Weighted clusters for the spin-1/2 Heisenberg model on the square lattice with third-neighbour bonds, J = (1, 0.6)

Spins 1/2 sit on the infinite square lattice with third-neighbour bonds. Its 2D cell has one site (A), and A(1,0) is A shifted by (1,0) cells. Each cell's four bonds form two symmetry classes:
class 1, J₁ = 1: A–A(1,0), A–A(0,1) (first neighbours, making a connected net)
class 2, J₂ = 0.6: A–A(2,0), A–A(0,2) (third neighbours, making separate nets)
H = Σ J Sᵢ·Sⱼ counts each bond once, with ħ = 1. Bound the ground-state energy per site, e.

Bounds are rounded outwards (lower ones down, upper ones up), and a tiny safety margin can shift even round values. Unless stated otherwise, gaps and percentages come from the printed numbers.

Let c₁, c₂ be the means of ⟨S·S⟩ over each class. Then e = 2c₁ + 1.2 c₂. Adding angular momenta shows 4c₂ ≥ −3/2 on a four-arm star (A, A(2,0), A(−2,0), A(0,2), A(0,−2)) and 2c₁ + c₂ ≥ −3/4 on a triangle (A, A(1,0), A(−1,0)). Multiplying by 0.05 and 1 and summing gives e ≥ −0.8250.

Any state bounds e from above. These repeat a unit along the given cell vectors, perhaps with commuting or disjoint gates on top, so that interval arithmetic can evaluate them on the infinite lattice.
optimized unit | repeated by | e ≤
three unentangled spins | (1,1) (1,−2) | −0.4 + 10⁻⁶
three spins with 12 commuting gates exp(−iθSᶻSᶻ), one a bond, in local axes | (1,1) (1,−2) | −0.5109
one 16-site cluster | (4,0) (1,4) | −0.5273
one 16-site cluster joined by four 4-site gates | (4,0) (1,4) | −0.5324

For Anderson's cluster bound, spread one cell's total couplings, 2 for c₁ and 1.2 for c₂, over the matching terms in a cluster, to make an operator W. Averaged over its symmetry copies, ⟨W⟩ = e in the ground state, so e ≥ λ for its lowest eigenvalue λ. The weights can be tuned, and other terms added with weights that cancel over equivalent places, since neither changes that average. These are six of 50 clusters tried with tuned weights, each the best trade-off of bound and simplicity in its size range, except IV, picked as a weaker contrast:
I, a triangle with two of its 16 neighbours: A, A(1,0), A(−1,0), A(2,0), A(−2,0)
II, a class-2 square with four of its 20 neighbours: A, A(2,0), A(2,2), A(0,2), A(1,0), A(0,1), A(2,1), A(1,2)
III, A with its eight neighbours and two further sites: A, A(−1,0), A(1,0), A(−2,0), A(0,1), A(0,−1), A(2,0), A(0,2), A(0,−2), A(−1,1), A(−1,−1)
IV, a class-1 square with eight of its 16 neighbours: A, A(1,0), A(1,1), A(0,1), A(−1,0), A(0,−1), A(2,0), A(1,−1), A(−1,1), A(0,2), A(2,1), A(1,2)
V, A with its eight neighbours and four further sites: A, A(1,0), A(−1,0), A(0,1), A(0,−1), A(2,0), A(−2,0), A(0,2), A(0,−2), A(1,1), A(1,−1), A(−1,1), A(−1,−1)
VI, a class-1 bond with its twelve neighbours and two further sites: A, A(1,0), A(−1,0), A(2,0), A(−2,0), A(3,0), A(−3,0), A(4,0), A(0,1), A(0,−1), A(1,1), A(1,−1), A(0,2), A(0,−2), A(1,2), A(1,−2)

The table has certified lower bounds on e, with the number of free weights in brackets. The gap is from a row's best bound to the best trial state's energy, relative to that energy's magnitude, 0.5324.
cluster | sites | bonds by class | equal weights | tuned weights | added pair terms | added four-site terms | gap | seconds
I | 5 | 4+3 | −0.8416 | −0.8001 (2) | none free | none free | 50% | <0.1
II | 8 | 8+6 | −0.8321 | −0.7715 (1) | none free | none free | 45% | 0.2
III | 11 | 12+7 | −0.8162 | −0.6400 (12) | −0.6367 (26) | not run | 20% | 1
IV | 12 | 16+8 | −0.8537 | −0.6867 (2) | −0.6836 (5) | −0.6560 (59) | 23% | 3
V | 13 | 16+10 | −0.7227 | −0.6342 (4) | −0.6263 (8) | −0.6149 (85) | 15% | 16
VI | 16 | 19+12 | −0.8417 | −0.6282 (11) | −0.6220 (28) | not run | 17% | 29
On V, tuned weights close 47% of the gap from −0.7227, added pair terms 4.2% and added four-site terms 6.0%. The 11 sites of III beat the 12 of IV by 0.0193.

Number the sites of VI from 1 to 16. Each row's terms share its weight evenly.
for | terms | equal weight | mean in a ground state of that W | tuned weight
c₁ | 1–2 | 2/19 | 0.025 | 0.374
c₁ | 1–3, 2–4 | 4/19 | −0.385 | 0.504
c₁ | 1–9, 1–10, 2–11, 2–12 | 8/19 | −0.029 | 0.699
c₁ | 3–5, 4–6 | 4/19 | 0.191 | 0.127
c₁ | 5–7, 6–8 | 4/19 | −0.499 | 0.016
c₁ | 9–11, 10–12 | 4/19 | −0.475 | 0.016
c₁ | 9–13, 10–14, 11–15, 12–16 | 8/19 | −0.363 | 0.259
c₁ | 13–15, 14–16 | 4/19 | −0.563 | 0.005
c₂ | 1–4, 2–3 | 0.2 | −0.233 | 0.371
c₂ | 1–5, 2–6 | 0.2 | −0.443 | 0.239
c₂ | 1–13, 1–14, 2–15, 2–16 | 0.4 | −0.079 | 0.523
c₂ | 3–7, 4–8 | 0.2 | −0.430 | 0.011
c₂ | 9–10, 11–12 | 0.2 | −0.311 | 0.056
Equal weights let c₁ be −0.563 on 13–15 but 0.191 on the equivalent 3–5. Tuning gives these two terms the weights 0.0025 and 0.064, and both means become −0.214 in a mixture of the tuned W's lowest states. For total Sᶻ = 0, 1, 2, 3, 4, W's lowest levels are −0.6282, −0.6281, −0.6255, −0.6197, −0.6117, and no other sector goes below the least of them. With these rounded weights, interval Cholesky factorization proves W ≥ −0.6283, so e ≥ −0.6283. The table's −0.6282 comes from a separate certificate, with the weights tuned to seven decimals.

That optimum still tells apart operators that the lattice makes equivalent. Added terms equalize the sets (a), (b) and (c) in turn, each the best of up to four tried, using seven of the 17 further free weights.
set | added terms | mean just before its turn | weight
(a) | S·S on 1–8, 2–7 | −0.075 | 0.061
(a) | S·S on 3–6, 4–5 | −0.147 | −0.031
(a) | S·S on 13–14, 15–16 | −0.228 | −0.03
(b) | S·S on 1–15, 1–16, 2–13, 2–14 | 0.085 | 0.039
(b) | S·S on 3–11, 3–12, 4–9, 4–10 | 0.053 | −0.029
(b) | S·S on 3–13, 3–14, 4–15, 4–16 | 0.045 | −0.019
(b) | S·S on 5–9, 5–10, 6–11, 6–12 | 0.082 | 0.027
(b) | S·S on 9–12, 10–11 | 0.034 | −0.018
(c) | S·S on 3–8, 4–7 | −0.174 | 0.007
(c) | S·S on 5–6 | −0.242 | −0.007
The 13 earlier weights are now 0.378, 0.498, 0.724, 0.123, 0.001, 0.005, 0.268, 0.003, 0.364, 0.239, 0.503, 0.029, 0.065. With this rounding, W ≥ −0.6232, so e ≥ −0.6232, a gain of 0.0051. With unrounded weights, the three steps bring 73%, 22% and 5% of the gain. The table's −0.6220 comes from a separate certificate, with all 28 free weights tuned to seven decimals.

The best lower bound is the table's entry for V with added four-site terms, whose certificate isn't printed. So −0.6149 ≤ e ≤ −0.5324, which is 0.1324 to 0.2149 below the unentangled state's −0.4. Diagonalizing 18 sites with periods (3,3) (3,−3) gives an uncertified −0.5918.
uncertified mean | optimum of cluster V | best trial state | difference × coefficient in e
c₁ | −0.1901 | −0.2516 | −0.1230
c₂ | −0.1955 | −0.0243 | 0.2054
The last column adds up to 0.0824, which differs from cluster V's gap of 0.0825 owing to rounding.

Retuning cluster V, without added terms, at other values of J₂ gives these bounds, beside its uncertified means:
J₂ | e ≥ | c₁ | c₂
0 | −0.7006 | −0.35 | 0.20
0.2 | −0.6273 | −0.35 | 0.16
0.4 | −0.5894 | −0.30 | 0.002
0.8 | −0.7296 | −0.15 | −0.27
1 | −0.8478 | −0.11 | −0.32
1.4 | −1.1168 | −0.07 | −0.35
Used as a trial state at another J₂, the original ground state has energy e + (2c₂)(J₂ − 0.6), which can't be below that row's bound. Since e ≤ −0.5324, J₂ = 1.4 gives c₂ ≥ (−1.1168 + 0.5324)/1.6 ≥ −0.366 and J₂ = 0.2 gives c₂ ≤ (−0.6273 + 0.5324)/(−0.8) ≤ 0.119.